Where Temple's bound loses for ¹Σ⁺, ³Σ⁺ and ³Π in BeHeH⁵⁺ (line with spacings R and 3R/2, R = 1 bohr)

Two electrons move in the continuum around fixed nuclei: H, Be and He lie on a line in that order, with spacings R and 3R/2, where R = 1. In atomic units Ĥ = h₁ + h₂ + 1/r₁₂, with h = −∇²/2 − 1/r_H − 4/r_Be − 2/r_He. Energies omit the nuclear repulsion, 4/1 + 8/1.5 + 2/2.5 ≈ 10.133. The point group is C∞v, of whose rotations about the z axis only multiples of 45° are used to sort the states. In each of the sectors ¹Σ⁺ (totally symmetric), ³Σ⁺ and ³Π (transforming like x), the levels are E₀ ≤ E₁ ≤ …, with each multiplet counted once. How is a trial function's residual spread over kinetic energy, and what does weighting it gain?

Bounds are rounded outwards (lower ones and ρ down, upper ones up), and gaps and percentages come from the printed numbers. Gaps, w and w·m are rounded up, and shares of ‖r‖² down.

Certified lower bounds on the levels of h include −10.341 (1σ), −5.206 (2σ), −4.224 (3σ), −3.926 (1π), −3.231 (4σ), −2.574 (2π) and −2.059 (3π). Their sums bound the levels of Ĥ, as the repulsion is positive. Bazley's projection, 1/r₁₂ ≥ (Q r₁₂ Q)⁻¹ with Q spanned by the pairs of 45 orbitals, restores part of it:

sector | some low configurations without repulsion | Bazley's E₀ ≥ | Bazley's E₁ ≥
¹Σ⁺ | (1σ)² −20.682, 1σ 2σ −15.547, 1σ 3σ −14.565 | −18.519 | −14.725
³Σ⁺ | 1σ 2σ −15.547, 1σ 3σ −14.565, 1σ 4σ −13.572 | −14.782 | −13.665
³Π | 1σ 1π −14.267, 1σ 2π −12.915, 1σ 3π −12.400 | −13.339 | −12.313

For a normalized ψ of K symmetrized correlated Gaussians, λ = ⟨Ĥ⟩ is an upper bound and r = (Ĥ − λ)ψ is the residual. If λ < ρ ≤ E₁, then (Ĥ − E₀)(Ĥ − ρ) ≥ 0, which gives Temple's E₀ ≥ λ − ‖r‖²/(ρ − λ). Even with half its kinetic energy, h is certified to stay above −19.9. So with T the electrons' kinetic energy and any s > 0, Ĥ + c ≥ (T + s)/2 for c = 39.8 + s/2. Dividing the product by Ĥ + c discounts the residual's short wavelengths, and gives the weighted bound E₀ ≥ λ − μ(ρ + c)/(ρ − λ) for a certified μ ≥ 2⟨r|(T + s)⁻¹|r⟩. Both norms are rounded up far enough to cover the rounding of λ.

Both norms come from m(t) = ⟨r|exp(−tT)|r⟩, in which kinetic energies above about 1/t are damped: ‖r‖² = m(0), and μ must be at least 2∫exp(−st)m(t)dt over t > 0. That integrand is convex, so trapezoids overestimate it, and any μ ≥ Σ w·m will do. The weight w is exp(−st) times the lengths of the intervals beside t, with 2/s for the unbounded one. Each sector's first table has m for several bases, and that sum for the largest, all rounded up. Its second compares some smaller bases' gaps with their error, estimated by the height δ of their λ above the best one.

¹Σ⁺ has ρ = −14.725, s = 10 and c = 44.8:

t | m, K = 16 | m, K = 64 | m, K = 256 | w | w·m
0 | 20.0 | 3.88 | 0.988 | 5.00×10⁻⁸ | 4.94×10⁻⁸
5×10⁻⁸ | not computed | not computed | 0.227 | 2.00×10⁻⁷ | 4.54×10⁻⁸
2×10⁻⁷ | not computed | not computed | 0.0473 | 9.50×10⁻⁷ | 4.50×10⁻⁸
1×10⁻⁶ | not computed | 0.803 | 0.00633 | 4.80×10⁻⁶ | 3.04×10⁻⁸
5×10⁻⁶ | not computed | 0.215 | 0.00155 | 1.90×10⁻⁵ | 2.95×10⁻⁸
2×10⁻⁵ | 5.73 | 0.0803 | 0.000571 | 9.50×10⁻⁵ | 5.43×10⁻⁸
0.0001 | 2.00 | 0.0262 | 0.000214 | 0.000480 | 1.03×10⁻⁷
0.0005 | 0.752 | 0.00780 | 8.02×10⁻⁵ | 0.00190 | 1.53×10⁻⁷
0.002 | 0.255 | 0.00250 | 2.98×10⁻⁵ | 0.00932 | 2.78×10⁻⁷
0.01 | 0.0587 | 0.000587 | 6.21×10⁻⁶ | 0.0435 | 2.71×10⁻⁷
0.05 | 0.0103 | 0.000104 | 5.82×10⁻⁷ | 0.116 | 6.76×10⁻⁸
0.2 | 0.00120 | 1.41×10⁻⁵ | 4.75×10⁻⁸ | 0.0474 | 2.26×10⁻⁹

The sum is at most 1.13×10⁻⁶. With μ = 1.13×10⁻⁶ and λ = −18.33146210 the gap is 1.13×10⁻⁶·30.075/3.60646210 ≤ 0.00000943, against Temple's 0.988/3.60646210 ≤ 0.274. So E₀ ∈ [−18.33147153, −18.33146210].

K | λ | δ | ‖r‖² | μ | Temple gap/δ | weighted gap/δ
2 | −17.981 | 0.350 | 120 | 0.717 | 105 | 19
4 | −18.228 | 0.103 | 83.0 | 0.209 | 230 | 17
8 | −18.306 | 0.0255 | 42.2 | 0.0576 | 462 | 19
16 | −18.3271 | 0.00436 | 20.0 | 0.00951 | 1273 | 18
64 | −18.331419 | 4.31×10⁻⁵ | 3.88 | 0.000109 | 24962 | 21

³Σ⁺ has ρ = −13.665, s = 10 and c = 44.8:

t | m, K = 16 | m, K = 64 | m, K = 256 | w | w·m
0 | 18.5 | 4.68 | 0.876 | 1.00×10⁻⁶ | 8.76×10⁻⁷
1×10⁻⁶ | not computed | not computed | 0.0273 | 5.00×10⁻⁶ | 1.37×10⁻⁷
5×10⁻⁶ | not computed | 0.916 | 0.00813 | 1.90×10⁻⁵ | 1.55×10⁻⁷
2×10⁻⁵ | not computed | 0.377 | 0.00335 | 9.50×10⁻⁵ | 3.19×10⁻⁷
0.0001 | 3.97 | 0.119 | 0.00112 | 0.000480 | 5.38×10⁻⁷
0.0005 | 1.89 | 0.0353 | 0.000383 | 0.00190 | 7.28×10⁻⁷
0.002 | 0.730 | 0.0120 | 0.000143 | 0.00932 | 1.34×10⁻⁶
0.01 | 0.187 | 0.00314 | 3.32×10⁻⁵ | 0.0435 | 1.45×10⁻⁶
0.05 | 0.0354 | 0.000497 | 3.94×10⁻⁶ | 0.116 | 4.58×10⁻⁷
0.2 | 0.00547 | 5.06×10⁻⁵ | 3.07×10⁻⁷ | 0.0474 | 1.46×10⁻⁸

The sum is at most 6.02×10⁻⁶. With μ = 6.02×10⁻⁶ and λ = −14.771988 the gap is 6.02×10⁻⁶·31.135/1.106988 ≤ 0.000170, against Temple's 0.876/1.106988 ≤ 0.792. So E₀ ∈ [−14.772158, −14.771988].

K | λ | δ | ‖r‖² | μ | Temple gap/δ | weighted gap/δ
2 | −14.246 | 0.526 | 79.4 | 0.737 | 260 | 75
4 | −14.609 | 0.163 | 57.1 | 0.240 | 371 | 49
8 | −14.714 | 0.0580 | 37.7 | 0.0784 | 620 | 40
16 | −14.757 | 0.0150 | 18.5 | 0.0267 | 1129 | 51

³Π has ρ = −12.313, s = 10 and c = 44.8 (its Gaussians also reach ³Φ, which Bazley's bound puts above −11.431):

t | m, K = 16 | m, K = 64 | m, K = 256 | w | w·m
0 | 13.3 | 2.93 | 1.28 | 1.00×10⁻⁶ | 1.28×10⁻⁶
1×10⁻⁶ | not computed | not computed | 0.0779 | 5.00×10⁻⁶ | 3.90×10⁻⁷
5×10⁻⁶ | not computed | 0.255 | 0.0202 | 1.90×10⁻⁵ | 3.84×10⁻⁷
2×10⁻⁵ | not computed | 0.106 | 0.00862 | 9.50×10⁻⁵ | 8.19×10⁻⁷
0.0001 | 1.60 | 0.0411 | 0.00310 | 0.000480 | 1.49×10⁻⁶
0.0005 | 0.673 | 0.0180 | 0.00112 | 0.00190 | 2.13×10⁻⁶
0.002 | 0.258 | 0.00776 | 0.000463 | 0.00932 | 4.32×10⁻⁶
0.01 | 0.0790 | 0.00225 | 0.000138 | 0.0435 | 6.01×10⁻⁶
0.05 | 0.0195 | 0.000395 | 2.81×10⁻⁵ | 0.116 | 3.26×10⁻⁶
0.2 | 0.00349 | 5.54×10⁻⁵ | 3.88×10⁻⁶ | 0.0474 | 1.84×10⁻⁷

The sum is at most 2.03×10⁻⁵. With μ = 2.03×10⁻⁵ and λ = −13.322233 the gap is 2.03×10⁻⁵·32.487/1.009233 ≤ 0.000654, against Temple's 1.28/1.009233 ≤ 1.27. So E₀ ∈ [−13.322887, −13.322233].

K | λ | δ | ‖r‖² | μ | Temple gap/δ | weighted gap/δ
2 | −12.979 | 0.343 | 71.3 | 0.535 | 312 | 76
4 | −13.220 | 0.102 | 51.3 | 0.157 | 555 | 55
8 | −13.292 | 0.0302 | 25.9 | 0.0430 | 876 | 47

At most 2.72 m(t) of ‖r‖² can lie at kinetic energies T < 1/t, so the rest lies higher. That share is shown for the largest basis, using a lower bound on its ‖r‖². The table also gives the factors by which the error and the two norms fall as K grows, and the enclosure's width relative to the ionization energy (the ion's ground energy, from a separate trial function, less this level's upper bound: −10.336 + 18.331 = 7.995 for ¹Σ⁺, −10.336 + 14.771 = 4.435 for ³Σ⁺, −10.336 + 13.322 = 2.986 for ³Π).

sector | share of ‖r‖² | K | δ falls by | μ by | ‖r‖² by | width | seconds for the largest basis
¹Σ⁺ | 1 − 2.72·0.0473/0.984 ≥ 86% at T > 5000000 | 8 → 64 | 592 | 528 | 11 | 0.00012% | 24
³Σ⁺ | 1 − 2.72·0.0273/0.875 ≥ 91% at T > 1000000 | 4 → 16 | 11 | 9.0 | 3.1 | 0.0038% | 25
³Π | 1 − 2.72·0.0779/1.26 ≥ 83% at T > 1000000 | 2 → 8 | 11 | 12 | 2.8 | 0.022% | 39